Choosing moments to bound the energy of the anion of catechol in the Hubbard model

The neutral parent is C₆H₆O₂, with the SMILES Oc1ccccc1O. Its eight heavy atoms, numbered in that order, have one π orbital each, and the eight bonds are 1–2–…–8 and 2–7. The Hamiltonian is H = −t Σ hᵢⱼ + Σ εᵢnᵢ + U Σ nᵢ↑nᵢ↓, where hᵢⱼ = Σσ (c†ᵢσ cⱼσ + h.c.) hops along a bond. Here t = 1 and U = 1.5, so energies are in units of t. The site energy εᵢ is −2.75 on oxygens 1 and 8, and 0 elsewhere.

E₀ is the lowest energy of this finite lattice model with 11 π electrons. Which of nine families of constraints raise a lower bound on it most cheaply?

Bounds are rounded outwards (lower ones down, upper ones up), and in the table of candidates, shares between 1.5% and 2% are rounded down. Unless stated otherwise, gaps and percentages come from the printed numbers.

The Hückel levels are −3.271, −3.023, −1.797, −0.924, −0.730, 1.048, 1.120 and 2.077, so 11 free electrons leave an open shell, with one in the orbital at 1.048, at a total of −18.44. With the interaction, the best determinant found gives E₀ ≤ −12.5227, and a Lanczos vector of spin 1/2 over 1568 determinants gives E₀ ≤ −12.6968. Their difference, 0.1741, serves as the correlation energy.

A ground state chosen with total Sᶻ = ½ makes the matrix ⟨A†B⟩ positive semidefinite for A, B in any list of operators, and has ⟨A†(Σnᵢ − 11)⟩ = ⟨A†(Sᶻ − ½)⟩ = 0, so the least ⟨H⟩ under these conditions is a lower bound. The first list has 1, cᵢσ, nᵢ, nᵢ↑nᵢ↓, cᵢ↑cᵢ↓, the spins Sᵢ and their adjoints. Averaging over the symmetry (1↔8, 2↔7, 3↔6, 4↔5) leaves 208 unknown moments, and the bound is −13.9429. No state has the optimal moments found. They make atom 2 empty, single and double with probabilities p₀ = 0.000, p₁ = 0.921 and p₂ = 0.079, for which Cauchy–Schwarz limits √(⟨h₁₂⟩² + ⟨h₂₃⟩² + ⟨h₂₇⟩²) to √(8p₁)(√p₀ + √p₂) = 0.76, yet they have √(0.435² + 0.951² + 1.442²) = 1.78.

At atom 2 the equations of motion are
  [c₂↑, H] = −c₁↑ − c₃↑ − c₇↑ + 1.5n₂↓c₂↑,
  [n₂↓c₂↑, H] = 1.5n₂↓c₂↑ − (n₂↓c₁↑ − S⁻₂c₁↓ + c†₁↓c₂↑c₂↓) − (n₂↓c₃↑ − S⁻₂c₃↓ + c†₃↓c₂↑c₂↓) − (n₂↓c₇↑ − S⁻₂c₇↓ + c†₇↓c₂↑c₂↓).
They suggest some of these nine candidates, each taken together with adjoints, spin-rotated images and i ↔ j:
- Hubbard operators: nᵢ↓cᵢ↑ on the 8 atoms
- bond hops: c†ᵢσ cⱼσ′ on the 8 bonds
- spin-dressed electrons: Sᶻᵢcⱼ↑ + S⁻ᵢcⱼ↓ on the 8 bonds
- pair-dressed holes: c†ⱼ↓cᵢ↑cᵢ↓ on the 8 bonds
- assisted hops: Σσ (nᵢ,−σ − ½)c†ᵢσ cⱼσ on the 8 bonds
- distant charge dressings: nᵢcₖ↑ on the 10 pairs i, k two bonds apart
- distant pairs: cᵢσ cₖσ′ on the 10 pairs i, k two bonds apart
- three-site density matrices: ρ ⪰ 0 on the 10 connected triples
- stationarity conditions: ⟨[H, A†B]⟩ = 0, true of any eigenstate, for A and B of the form cᵢ↑ or nᵢ↓cᵢ↑

Each round tries every candidate left. The table gives the share of the remaining gap that it closes, and in brackets the moments that it adds. Of those that close at least 2% and a third of the round's largest share, the best per added moment is kept. A row ends when its family is kept. We stop after six rounds. Figures for sets whose bounds aren't printed use unrounded values.

candidate | round 1 | round 2 | round 3 | round 4 | round 5 | round 6
Hubbard operators | 78% (88)
bond hops | 72% (369) | 12% (353) | 6% (308) | 5% (233) | 3% (233) | 1.6% (233)
spin-dressed electrons | 0% (245) | 55% (315)
pair-dressed holes | 41% (210) | 14% (290) | 14% (464) | 38% (334) | 29% (334)
assisted hops | 29% (303) | <0.1% (272) | 1% (272) | <0.1% (162) | 0.1% (162) | 0% (162)
distant charge dressings | 0.1% (316) | 8% (382) | 4% (639) | 5% (554) | 6% (554) | 18% (711)
distant pairs | 0% (225) | 0% (205) | 0% (205) | 0% (195) | 0% (195) | 0% (173)
three-site density matrices | 65% (881) | 33% (825) | 37% (700)
stationarity conditions | 0% (104) | 1.7% (76) | 1% (76) | 18% (54)

round | added | moments | largest block | seconds for the kept set | E₀ ≥ | gap/correlation energy
1 | Hubbard operators | 296 | 12 | 0.06 | −12.9658 | 155%
2 | spin-dressed electrons | 611 | 16 | 0.2 | −12.8186 | 70%
3 | three-site density matrices | 1311 | 16 | 1.6 | −12.7735 | 44%
4 | stationarity conditions | 1365 | 16 | 1.9 | −12.7594 | 36%
5 | pair-dressed holes | 1699 | 24 | 2.9 | −12.7415 | 26%
6 | distant charge dressings | 2410 | 34 | 6.3 | −12.7335 | 21%

The spin-dressed electrons work together with the Hubbard operators: they raise the bound by under 0.001 in round 1, but by 0.1472 in round 2. Once the Hubbard operators are in, the gain from bond hops falls from 0.901 to 0.031. Leaving one family out of the final set multiplies its gap by 2.2 (Hubbard operators), 2.8 (spin-dressed electrons), 2.3 (three-site density matrices), 1.11 (stationarity conditions), 1.60 (pair-dressed holes) and 1.22 (distant charge dressings).

Here are some uncertified moments of the optima found, beside the symmetry-averaged trial state's. Spin correlations are left out where the energy needn't fix them yet.

moment | round 1 | round 2 | round 6 | trial state
⟨n₁⟩ | 1.937 | 1.938 | 1.938 | 1.936
⟨n₂⟩ | 1.141 | 1.140 | 1.126 | 1.113
⟨n₃⟩ | 1.228 | 1.238 | 1.274 | 1.315
⟨n₄⟩ | 1.193 | 1.184 | 1.162 | 1.136
⟨n₁↑n₁↓⟩ | 0.938 | 0.939 | 0.939 | 0.936
⟨n₂↑n₂↓⟩ | 0.228 | 0.257 | 0.261 | 0.264
⟨n₃↑n₃↓⟩ | 0.285 | 0.312 | 0.346 | 0.374
⟨n₄↑n₄↓⟩ | 0.264 | 0.283 | 0.282 | 0.275
⟨h₁₂⟩ | 0.459 | 0.457 | 0.461 | 0.473
⟨h₂₃⟩ | 1.053 | 1.051 | 0.989 | 0.916
⟨h₂₇⟩ | 1.127 | 1.174 | 1.272 | 1.396
⟨h₃₄⟩ | 1.074 | 1.074 | 1.044 | 1.002
⟨h₄₅⟩ | 1.154 | 1.194 | 1.297 | 1.422
⟨S₁·S₂⟩ | – | −0.013 | −0.016 | −0.019
⟨S₂·S₃⟩ | – | −0.179 | −0.116 | −0.087
⟨S₂·S₇⟩ | – | −0.229 | −0.215 | −0.249
⟨S₃·S₄⟩ | – | −0.180 | −0.128 | −0.110

The mean occupations per one-electron orbital, each rounded on its own, are:

level | round 1 | round 2 | round 6 | trial state
−3.271 | 2.000 | 1.997 | 1.997 | 1.997
−3.023 | 1.999 | 1.998 | 1.998 | 1.998
−1.797 | 1.998 | 1.978 | 1.982 | 1.980
−0.924 | 1.938 | 1.970 | 1.976 | 1.985
−0.730 | 1.920 | 1.963 | 1.962 | 1.970
1.048 | 0.671 | 0.690 | 0.830 | 1.000
1.120 | 0.452 | 0.391 | 0.234 | 0.042
2.077 | 0.023 | 0.014 | 0.021 | 0.029

With the multipliers checked in interval arithmetic, the families kept give −12.7335 ≤ E₀ ≤ −12.6968.